Order of two Bloch levels at X in a face-centred cubic lattice with space group F4̄3c

A particle in the infinite continuum has H = −∇² + V, with

V = −12 C₁ + 8 C₂
C₁ = sin 4x sin 2y sin 2z + cyclic
C₂ = cos 5x cos 3y cos z − cos 5x cos y cos 3z + cyclic

Lengths are in units of a/2π and energies of (2πħ/a)²/2m, for a cube of side a. Reciprocal vectors G = (h, j, l) have integer entries that are all even or all odd, and |G|² = h² + j² + l².

At Bloch vector k = (1, 0, 0), sector A is even under (x, y, z) → (−x, −y, z), and odd under (x + π, −z, −y). Sector B is odd under (x + π, −z, −y) and (−x, −y, z). Bound their lowest levels, E_A and E_B, and Δ = E_B − E_A. “+ cyclic” adds the two images, under x → y → z → x, of all the terms before it in its sum.

Bounds and percentage ranges are rounded outwards (lower limits down, upper ones up), and each term in a sum's upper bound is rounded up. Percentages, and bounds on Δ for this V, come from the printed numbers.

Term by term V ≥ −(12×3 + 8×6) = −84, and subdividing the cell proves V ≥ v = −24.9.

Sector A has symmetrized waves of kinetic energy 1, 5, 9, …, of which eleven are needed.

function | kinetic energy t | mean square
f₁ = cos x | 1 | 1/2
f₂ = sin 3x sin 2y sin 2z | 17 | 1/8
f₃ = sin x sin 4y sin 2z + sin x sin 2y sin 4z | 21 | 1/4
f₄ = cos 4x cos 3y cos z − cos 4x cos y cos 3z | 26 | 1/4
f₅ = sin 3x sin 4y sin 2z + sin 3x sin 2y sin 4z | 29 | 1/4
f₆ = cos 2x cos 5y cos z − cos 2x cos y cos 5z | 30 | 1/4
f₇ = sin 5x sin 2y sin 2z | 33 | 1/8
f₈ = cos 5y cos 3z − cos 3y cos 5z | 34 | 1/2
f₉ = cos 2x cos 5y cos 3z − cos 2x cos 3y cos 5z | 38 | 1/4
f₁₀ = cos 4x cos 5y cos z − cos 4x cos y cos 5z | 42 | 1/4
f₁₁ = cos 6x cos 3y cos z − cos 6x cos y cos 3z | 46 | 1/4

C₁f₁ = (1/2) f₂ + (1/2) f₃ + (1/2) f₅ + (1/2) f₇
C₂f₁ = (1/2) f₄ − (1/2) f₆ + (1/2) f₈ + (1/2) f₉ − (1/2) f₁₀ + (1/2) f₁₁
Vf₁ = −6 f₂ − 6 f₃ + 4 f₄ − 6 f₅ − 4 f₆ − 6 f₇ + 4 f₈ + 4 f₉ − 4 f₁₀ + 4 f₁₁

So f₁ has energy θ = 1, and squared couplings (after normalization) w₂ = 6²/4 = 9, w₃ = 6²/2 = 18, w₄ = 4²/2 = 8, w₅ = 6²/2 = 18, w₆ = 4²/2 = 8, w₇ = 6²/4 = 9, w₈ = 4² = 16, w₉ = 4²/2 = 8, w₁₀ = 4²/2 = 8 and w₁₁ = 4²/2 = 8. Orthogonal to f₁, H ≥ t + v ≥ 5 − 24.9 = −19.9. By the Schur complement, any E below −19.9 with Σ w/(t + v − E) ≤ θ − E is a lower bound. At E = −19.91 the sum is 9/12.01 + 18/16.01 + 8/21.01 + 18/24.01 + 8/25.01 + 9/28.01 + 16/29.01 + 8/33.01 + 8/37.01 + 8/41.01 ≤ 0.750 + 1.125 + 0.381 + 0.750 + 0.320 + 0.322 + 0.552 + 0.243 + 0.217 + 0.196 = 4.856, and θ − E = 20.91, so E_A ≥ −19.91. Temple's inequality gives nothing from f₁, since −19.9, the bound on the sector's second level, doesn't exceed θ. V averages 0 in f₃, so f₁ + u f₃ has energy (1 − 6 u + 10.5 u²)/(1 + 0.5 u²), and u = 0.29 gives E_A ≤ 0.14.

Sector B starts at t = 1, 5, 9, …, of which ten are needed.

function | t | mean square
g₁ = sin x | 1 | 1/2
g₂ = cos 3x sin 2y sin 2z | 17 | 1/8
g₃ = cos x sin 4y sin 2z + cos x sin 2y sin 4z | 21 | 1/4
g₄ = sin 4x cos 3y cos z − sin 4x cos y cos 3z | 26 | 1/4
g₅ = cos 3x sin 4y sin 2z + cos 3x sin 2y sin 4z | 29 | 1/4
g₆ = sin 2x cos 5y cos z − sin 2x cos y cos 5z | 30 | 1/4
g₇ = cos 5x sin 2y sin 2z | 33 | 1/8
g₈ = sin 2x cos 5y cos 3z − sin 2x cos 3y cos 5z | 38 | 1/4
g₉ = sin 4x cos 5y cos z − sin 4x cos y cos 5z | 42 | 1/4
g₁₀ = sin 6x cos 3y cos z − sin 6x cos y cos 3z | 46 | 1/4

C₁g₁ = (1/2) g₂ + (1/2) g₃ − (1/2) g₅ − (1/2) g₇
C₂g₁ = −(1/2) g₄ + (1/2) g₆ + (1/2) g₈ − (1/2) g₉ + (1/2) g₁₀
Vg₁ = −6 g₂ − 6 g₃ − 4 g₄ + 6 g₅ + 4 g₆ + 6 g₇ + 4 g₈ − 4 g₉ + 4 g₁₀

Here θ = 1, and w₂ = 6²/4 = 9, w₃ = 6²/2 = 18, w₄ = 4²/2 = 8, w₅ = 6²/2 = 18, w₆ = 4²/2 = 8, w₇ = 6²/4 = 9, w₈ = 4²/2 = 8, w₉ = 4²/2 = 8 and w₁₀ = 4²/2 = 8. E must stay below 5 − 24.9 = −19.9. At E = −19.91 the sum is 9/12.01 + 18/16.01 + 8/21.01 + 18/24.01 + 8/25.01 + 9/28.01 + 8/33.01 + 8/37.01 + 8/41.01 ≤ 0.750 + 1.125 + 0.381 + 0.750 + 0.320 + 0.322 + 0.243 + 0.217 + 0.196 = 4.304, and θ − E = 20.91, so E_B ≥ −19.91. Temple fails, as −19.9 ≤ θ. V averages 0 in g₃, so g₁ + u g₃ has energy (1 − 6 u + 10.5 u²)/(1 + 0.5 u²), and u = 0.29 gives E_B ≤ 0.14.

So far −20.05 ≤ Δ ≤ 20.05, which leaves the order open. Now let P project on a sector's n functions of least kinetic energy, listed above or not. Ritz's upper bound ignores the rest. Schur's lower bound keeps the couplings to them, but lowers V to −24.9 among them. Aronszajn's lowers W = V + 24.9 ≥ 0 to WP(PWP)⁻¹PW, and also bounds the second level, which Temple's inequality needs.

sector | n | Ritz (upper) | Schur | Aronszajn | Temple | (upper − best lower)/splitting | time
A | 1 | 1.00 | −19.91 | −19.91 | no bound | 5046% | 3 ms
A | 5 | 1.00 | −15.09 | −14.91 | no bound | 3840% | 4 ms
A | 12 | 0.33 | −9.49 | −7.42 | no bound | 1870% | 6 ms
A | 28 | −2.05 | −4.54 | −4.08 | −39.65 | 490% | 11 ms
A | 63 | −2.96 | −3.19 | −3.17 | −6.99 | 51% | 26 ms
A | 139 | −3.103 | −3.125 | −3.124 | −3.727 | 5.1% | 86 ms
A | 209 | −3.1179 | −3.1205 | −3.1204 | −3.2183 | 0.60% | 0.2 s
B | 1 | 1.00 | −19.91 | −19.91 | no bound | 5046% | 25 ms
B | 5 | 1.00 | −15.19 | −14.91 | no bound | 3840% | 10 ms
B | 12 | 0.31 | −9.51 | −7.30 | no bound | 1837% | 19 ms
B | 28 | −1.98 | −3.60 | −3.31 | −61.73 | 321% | 31 ms
B | 63 | −2.58 | −2.76 | −2.75 | −7.18 | 41% | 43 ms
B | 139 | −2.690 | −2.710 | −2.709 | −3.526 | 4.6% | 0.1 s
B | 209 | −2.7037 | −2.7059 | −2.7059 | −2.8328 | 0.53% | 0.3 s

Hence 0.4120 ≤ Δ ≤ 0.4167, and A is lower. The table's percentages take the splitting as 0.41435.

First-order perturbation theory gives Δ = 0, missing the splitting. Second order gives 1 − 9/16 − 18/20 − 8/25 − 18/28 − 8/29 − 9/32 − 16/33 − 8/37 − 8/41 − 8/45 ≈ −3.0564 for A, which is provably too high, by about 15% of |Δ|. For B it gives 1 − 9/16 − 18/20 − 8/25 − 18/28 − 8/29 − 9/32 − 8/37 − 8/41 − 8/45 ≈ −2.5716, which is provably too high, by 31% to 33% of |Δ|.

With λV in place of V, the two unrounded second-order sums predict Δ ≈ 0.4848 λ².

λ | predicted | certified Δ
−1 | 0.485 | [0.412, 0.417]
0.25 | 0.0303 | [0.0302, 0.0303]
0.5 | 0.121 | [0.119, 0.120]
1 | 0.485 | [0.412, 0.417]
2 | 1.94 | [0.34, 0.48]
4 | 7.76 | [−0.9, 1.0]